A Delsarte–Yudin test of the axes through the roots of D₇ as a ground state of 1/r² on ℝP⁶

N = 42 undirected axes in ℝ⁷ act as classical particles. Two at an angle θ have the distance r = sin θ. The energy E sums 1/r² over all 861 pairs, and E₀ is its minimum. The candidate is the axes through the vectors in ℝ⁷ with 2 entries ±1 and any others 0, normalized.

Bounds are rounded outwards (lower ones down, upper ones up). Unlike other decimals, differences from a bound (also as percentages) use its printed value, and shares of the slack are rounded so that they add up.

A vector that shares j nonzero positions with a given one, i of them with the opposite sign, can be chosen in C(2, j) C(j, i) C(5, 2 − j) 2^(2 − j) ways, and the inner product is (j − 2i)/2. Opposite points share an axis, so the counts at ± each inner product are added and halved.

With t = cos²θ, a pair has f(t) = 1/(1 − t). The zonal polynomials of ℝP⁶ are P₁ = (7t − 1)/6, P₂ = (33t² − 18t + 1)/16, P₃ = (143t³ − 143t² + 33t − 1)/32, … Decimals are calculated from unrounded values, and then rounded.
t | partners n | f | P₁ | P₂ | P₃
0 | 21 | 1 | −1/6 | 1/16 | −1/32
1/4 | 20 | 4/3 | 1/8 | −23/256 | 35/2048
So E/N = ½ Σ n f = 143/6. The candidate's structure factors S_k = 1 + Σ n P_k are S₁ = 0, S₂ = 33/64, S₃ = 351/512, so it's a 1-design. Any configuration's S_k are sums of squares, and for h = Σ c_k P_k,
2E/N = 42c₀ − h(1) + Σ n (f − h) + Σ_(k≥1) c_k S_k.
A bound needs h ≤ f and c₁, c₂, … ≥ 0.

Interpolating f at its own 0, 1/4, 1/4 gives Newton coefficients 1, 4/3, 16/9, and h = 229/189 + (368/231) P₁ + (256/297) P₂. It proves E₀/N ≥ 23.611, and misses the candidate by (c₂S₂)/2 ≈ 0.222.

In an ideal 2-design, the 41 partners would have Σt = 5, Σt² = 1. Radau quadrature puts them at 0 and the root of 5t − 1, with weights 16, 25. The divided differences of f at 0, 1/5, 1/5 are
order 0: 1, 5/4, 5/4
order 1: 5/4, 25/16
order 2: 25/16
Newton's products expand as
t = 1/7 + (6/7) P₁
t(t − 1/5) = 2/105 + (114/385) P₁ + (16/33) P₂
So h = 29/24 + (135/88) P₁ + (25/33) P₂. The slack f − h = (25/16)t(t − 1/5)²/(1 − t) is nonnegative on [0, 1). Hence E₀/N ≥ (42c₀ − h(1))/2 = (42 × 29/24 − 7/2)/2, and
23.625 ≤ E₀/N ≤ 23.834.

These bounds differ by 0.209, which is 12% of the 1.79 saved over random positions. Of the slack, 6.3% comes from t = 1/4 and 93.7% from S₂. The candidate is not a ground state: numerical descent reaches a verified E/N ≤ 23.642, which is below the candidate's E/N by 0.191, or 91% of the gap. So 23.625 ≤ E₀/N ≤ 23.642.

Lower degrees give 23.34 (degree 1, contacts at 0.122).